Closed-form bounds for a C₁₃H₁₃ radical with one hexagon in the Hubbard model

The molecule is C₁₃H₁₃, with the SMILES [CH2]C1=C(C=C)C(=C)C(C=C)=CC1=C. Its 13 carbons, numbered in that order, have one π orbital each, and the 13 bonds are 1–2–3–4–5, 6–7, 8–9–10, 11–12–13, 2–12, 3–6, 6–8 and 8–11. The Hamiltonian is H = −t Σ hᵢⱼ + U Σ nᵢ↑nᵢ↓, where hᵢⱼ = Σσ (c†ᵢσ cⱼσ + h.c.) hops along a bond. Here t = 1 and U = 8, so energies are in units of t.

We bracket E₀, the lowest energy of this finite lattice model with 13 π electrons, from the bond graph and its spectrum. Working figures are rounded, while bounds come from interval arithmetic.

Bounds are rounded outwards (lower ones down, upper ones up), and working figures to the nearest. Gaps and percentages come from the printed bounds, and a percentage after “at least” is rounded down.

The graph is bipartite, with the seven atoms 1, 3, 5, 7, 8, 10 and 12 on one sublattice and six on the other, so by Lieb's theorem the ground state has spin 1/2. Its adjacency matrix A has one zero eigenvalue, and the others are ±x, where y = x² solves y⁶ − 13y⁵ + 60y⁴ − 124y³ + 116y² − 44y + 4 = 0. So x = 2.39276, 1.69775, 1.58691, 1, 0.86307 and 0.35947. Dropping the repulsion gives E₀ ≥ −2Σx ≥ −15.800.

At half filling the repulsion equals 4Σ(nᵢ − 1)². Give each atom all of its repulsion and half of each hop. Its d neighbours act as one orbital with hopping √d/2, so that star's lowest energy is 2 − √(4 + d). With five of degree 1, three of degree 2 and five of degree 3, E₀ ≥ −5×0.2361 − 3×0.4495 − 5×0.6458 = −5.7580.

Langer and Mattis's bound splits H − 26 by spin, into two copies of Tσ + 2Σsᵢ(nᵢσ − ½), where Tσ is one spin's hopping and sᵢ = 2nᵢ,−σ − 1 = ±1 is conserved. With s the diagonal matrix of those signs, each is at least −½tr√(A² + 4 − 2(As + sA)). Changing sign on one sublattice reverses only the last term, so by concavity it can be dropped:
E₀ ≥ 26 − tr√(A² + 4) ≈ 26 − 2(3.1185 + 2.6234 + 2.5531 + 2.2361 + 2.1783 + 2.0320) − 2 = −5.4828, and the certified bound is E₀ ≥ −5.483.

Counting closed walks avoids the eigenvalues. From tr A² = 26, Jensen's inequality gives E₀ ≥ 26 − 13√(2 + 4) ≥ −5.844. The graph has 13 bonds, 18 two-bond paths, 24 three-bond paths, five three-armed stars and one 6-cycle, so tr A⁴ = 2×13 + 4×18 = 98 and tr A⁶ = 2×13 + 12×18 + 6×24 + 12×5 + 12×1 = 458. The Gauss rule with these moments of y = x² has nodes at the roots of 299y² − 1703y + 1152, 0.7845 and 4.9111, with weights 9.1709 and 3.8291. It can only overestimate √(y + 4), whose fourth derivative is negative, so E₀ ≥ −5.491, which recovers 98% of the 0.361 that Jensen lost.

For upper bounds, let the two spins fill the negative levels of −A with opposite staggered potentials ±Δ. At Δ = 3.8, with ω = √(x² + Δ²), each eigenvalue ±x contributes −x²/ω to the hopping energy and Δ/ω to the total staggered moment.

x | eigenvalues | ω | x²/ω | Δ/ω
2.39276 | 2 | 4.4906 | 1.2750 | 0.8462
1.69775 | 2 | 4.1620 | 0.6925 | 0.9130
1.58691 | 2 | 4.1180 | 0.6115 | 0.9228
1.00000 | 2 | 3.9294 | 0.2545 | 0.9671
0.86307 | 2 | 3.8968 | 0.1912 | 0.9752
0.35947 | 2 | 3.8170 | 0.0339 | 0.9955
0.00000 | 1 | 3.8000 | 0.0000 | 1.0000

The hopping energy is −6.1172, and the moment per atom is m = 0.94151. Each atom's double occupancy is (1 − mᵢ²)/4, and uneven moments only lower the total, so this spin-density wave's repulsion is at most 26(1 − m²) ≈ 2.9525, and E₀ ≤ −3.164. A self-consistent unrestricted determinant reaches −3.181, with |n↑ − n↓| = 0.97 (1, 5, 7, 10, 13), 0.94 (4, 9, 11) and 0.91 (2, 3, 6, 8, 12) on the atoms in brackets.

A product of singlets puts the six-electron ground state on the hexagon {2, 3, 6, 8, 11, 12} (at most −2.0481) and the two-electron one on 4–5 and 9–10 (4 − √20 = −0.4721 each), and leaves one electron on each of atoms 1, 7 and 13. The other five bonds average to zero, so E₀ ≤ −2.992.

With the unrestricted determinant, −5.483 ≤ E₀ ≤ −3.181, a gap of 72% of that state's binding energy from separate atoms. A matrix-product state of bond dimension 200 reaches −4.165, so at least 42% of that gap is on the upper side. The ground state is also a trial state at any other U′, with energy E₀ + (U′ − 8)D, where D = Σ⟨nᵢ↑nᵢ↓⟩. Langer and Mattis's bound is −8.475 at U′ = 4 and −2.768 at U′ = 18, so (−2.768 + 4.165)/10 ≤ D ≤ (−4.165 + 8.475)/4. The mean double occupancy D/13 therefore lies between 0.010 and 0.083.